Error bounds on the quadrupole moment Θ_xx of formaldehyde oxide

Formaldehyde oxide, H₂COO, has a symmetric H₂C–O unit in the yz plane, with z pointing from C to O, and O′ turned about z by τ from the +y side. It has C–H = 1.09 Å, C–O = 1.26 Å, O–O′ = 1.32 Å, ∠HCO = 117°, ∠COO′ = 120° and τ = 0°. Ĥ is the Coulomb Hamiltonian of 14 electrons (10 more are frozen) in 10 orbitals: 6a′² 7a′² 8a′² 1a″² 9a′² 10a′² 2a″² of Hartree–Fock (RHF) in cc-pVDZ, and the lowest 3 of the 5 virtual combinations closest to the STO-3G space. Its rounded integrals define a finite-basis problem, not the continuum one. Energies are in mEh, with totals counted from E(RHF) = −188.565 Eh. The Fock levels are 6a′ −912 (38% on C), 7a′ −767 (38% on O), 8a′ −711 (30% on O′), 1a″ −670 (65% on O), 9a′ −577 (37% on O), 10a′ −408 (89% on O′), 2a″ −375 (76% on O′), 3a″ 139 (62% on C), 11a′ 467 (50% on O′) and 12a′ 499 (55% on H). Percentages are uncertified weights of orbitals on sets of like atoms and, below, of vectors in excitations i → a of the RHF determinant (only the largest are listed).

ψ is the lowest of 2528 ¹A′ states (in Cs), and A is the quadrupole moment Θ_xx, ½Σq(3x² − r²) over all charges q, about the centre of nuclear charge (in ea₀²). Operators are projected on these states. Enclose ⟨A⟩ in ψ from the means E, a and standard deviations σ, Δ of Ĥ, A in trial states φ: the normalized Møller–Plesset wavefunctions through a given order. A sharp floor under the second level may be used. Bounds are rounded outwards. Widths are taken from the printed bounds; other table entries, intermediate steps and diagnostics use unrounded values.

As an exception, ratios quoted in the text come from the printed numbers. Bounds on sin θ are rounded up, and the worst-case cos θ down.

The one-electron matrix of A has the rounded eigenvalues −0.45, 0.98, 1.05, 1.31, 1.7, 2.83, 3.1, 3.31, 4.43, 7.33, and the nuclei and frozen electrons add −33.20. Filling the unrounded ones from either end with 7 pairs gives A₋ = −12.2 ≤ A ≤ A₊ = 14.9. Shell by shell, RHF gives −33.195 (nuclei and frozen electrons) + 2×3.210 (6a′) + 2×3.009 (7a′) + 2×2.759 (8a′) − 2×0.152 (1a″) + 2×3.245 (9a′) + 2×2.760 (10a′) + 2×1.413 (2a″) ≈ −0.71. The determinant's Δ² = 2×1.18² (7a′ → 11a′) + 2×1.03² (6a′ → 12a′) + 2×0.971² (6a′ → 11a′) + 2×0.933² (8a′ → 11a′) + 2×0.900² (7a′ → 12a′) + 2×0.488² (1a″ → 3a″) + … ≈ 3.44², and its σ² = 307² is 16% 1a″² → 3a″², 8.4% 2a″² → 3a″² and 5.2% 1a″ 2a″ → 3a″². The second ¹A′ level (72% 2a″ → 3a″), rounded down, is β = 155. A verified Cholesky factorization of Ĥ − β plus a rank-one term proves that only ψ lies below it (this step needs the whole matrix, and is not timed below).

Write ψ = φ cos θ + χ sin θ, with χ ⊥ φ. Any admixture of levels above β adds to the spread of φ's energy, so (Temple, Eckart) tan θ ≤ σ/(β − E), which for order 1 is 124.5/(155 + 64.0): at worst, sin θ = 0.495 and cos θ = 0.8688. If B ⪰ 0 has mean b in φ, Cauchy–Schwarz gives ⟨B⟩ ≥ ⟨ψ|B|φ⟩²/b ≥ (b cos θ − Δ sin θ)²/b for a positive bracket (Weinhold). Here a = −0.68 and Δ = 3.272. For B = A + 12.2 the bracket is 11.52×0.8688 − 3.272×0.495 = 8.39, so ⟨A⟩ ≥ −12.2 + 8.39²/11.52 ≈ −6.1. For B = 14.9 − A the bracket is 15.58×0.8688 − 3.272×0.495 = 11.92, so ⟨A⟩ ≤ 14.9 − 11.92²/15.58 ≈ 5.8.

The same steps for each trial state, with the milliseconds taken to find it, give:
φ | dimension | ms | E | σ | a | Δ | sin θ ≤ | lower | upper
RHF | 1 | <0.1 | 0.0 | 307 | −0.71 | 3.44 | 0.893 | −11.9 | 13.9
order 1 | 136 | 5 | −64.0 | 125 | −0.68 | 3.27 | 0.495 | −6.1 | 5.8
order 2 | 1528 | 13 | −76.0 | 65.9 | −0.65 | 3.25 | 0.275 | −3.2 | 2.2
order 3 | 2528 | 19 | −79.4 | 39.8 | −0.62 | 3.25 | 0.168 | −2.0 | 0.9
order 4 | 2528 | 25 | −80.4 | 28.8 | −0.61 | 3.25 | 0.122 | −1.6 | 0.4
order 6 | 2528 | 38 | −80.9 | 24.3 | −0.60 | 3.25 | 0.103 | −1.4 | 0.3
order 8 | 2528 | 50 | −80.9 | 33.6 | −0.60 | 3.25 | 0.141 | −1.8 | 0.6

Every interval contains the RHF value, −0.71, so the direction of the correlation shift is not decided. The sign of ⟨A⟩ is left open. The width at order 6 is 16 times 0.107, the distance from RHF's −0.709 to the uncertified true −0.602.

Diagonalization (uncertified) gives E₀ = −81.09 and ⟨A⟩ = −0.602, and locates the slack. For some of the trial states, the table compares the bound on sin θ that an exact E₀ would allow with the true value, and then shows what the error χ is made of and how much it changes ⟨A⟩:
φ | E − E₀ | Eckart's √((E − E₀)/(β − E₀)) | true sin θ | χ | unsigned cosine of χ and (A − a)φ | linear term, sin 2θ ⟨χ, Aφ⟩ | ⟨A⟩ − a
order 1 | 17 | 0.27 | 0.19 | 49% singles | 0.044 | 0.053 | 0.076
order 2 | 5.1 | 0.15 | 0.11 | 48% doubles | 0.064 | 0.045 | 0.052
order 3 | 1.7 | 0.086 | 0.068 | 54% singles | 0.033 | 0.015 | 0.017
order 4 | 0.68 | 0.054 | 0.040 | 43% doubles | 0.030 | 0.0078 | 0.0086
order 6 | 0.17 | 0.027 | 0.015 | 41% doubles | 0.0018 | −0.00017 | −8.9×10⁻⁶

At order 2, the bound on sin θ is 2.5 times the truth: it allows for an error only 236 above E₀, while the root-mean-square excitation is 603.

With order 6's sin θ ≤ 0.103, other observables are bounded too:
observable | range | RHF | a | Δ | lower | upper
kinetic energy, ½Σp² over the 14 active electrons (in Eh) | [26, 40] | 28.83 | 28.79 | 1.68 | 28.43 | 29.25
dipole moment μ_z, Σqz over all charges q, about the centre of nuclear charge (in D) | [−27.6, 37.7] | −4.9 | −3.9 | 4.77 | −5.1 | −2.4

Varying O–O′, with new orbitals, order 6 gives:
O–O′ | β − E | σ | sin θ ≤ | range | a | Δ | lower | upper
1.10 Å | 342 | 10.3 | 0.0301 | [−11, 17.1] | −0.38 | 3.55 | −0.60 | −0.14
1.32 Å | 236 | 24.3 | 0.103 | [−12.2, 14.9] | −0.6 | 3.25 | −1.4 | 0.3
1.50 Å | 173 | 16.7 | 0.0962 | [−12.5, 15.4] | −0.8 | 3.20 | −1.6 | 0.0
1.80 Å | 66 | 19.8 | 0.289 | [−12.7, 18] | −1.3 | 3.23 | −4.0 | 2.1
2.10 Å | 20 | 29.9 | 0.834 | [−14.2, 20.8] | −1.7 | 3.22 | −12.8 | 16.6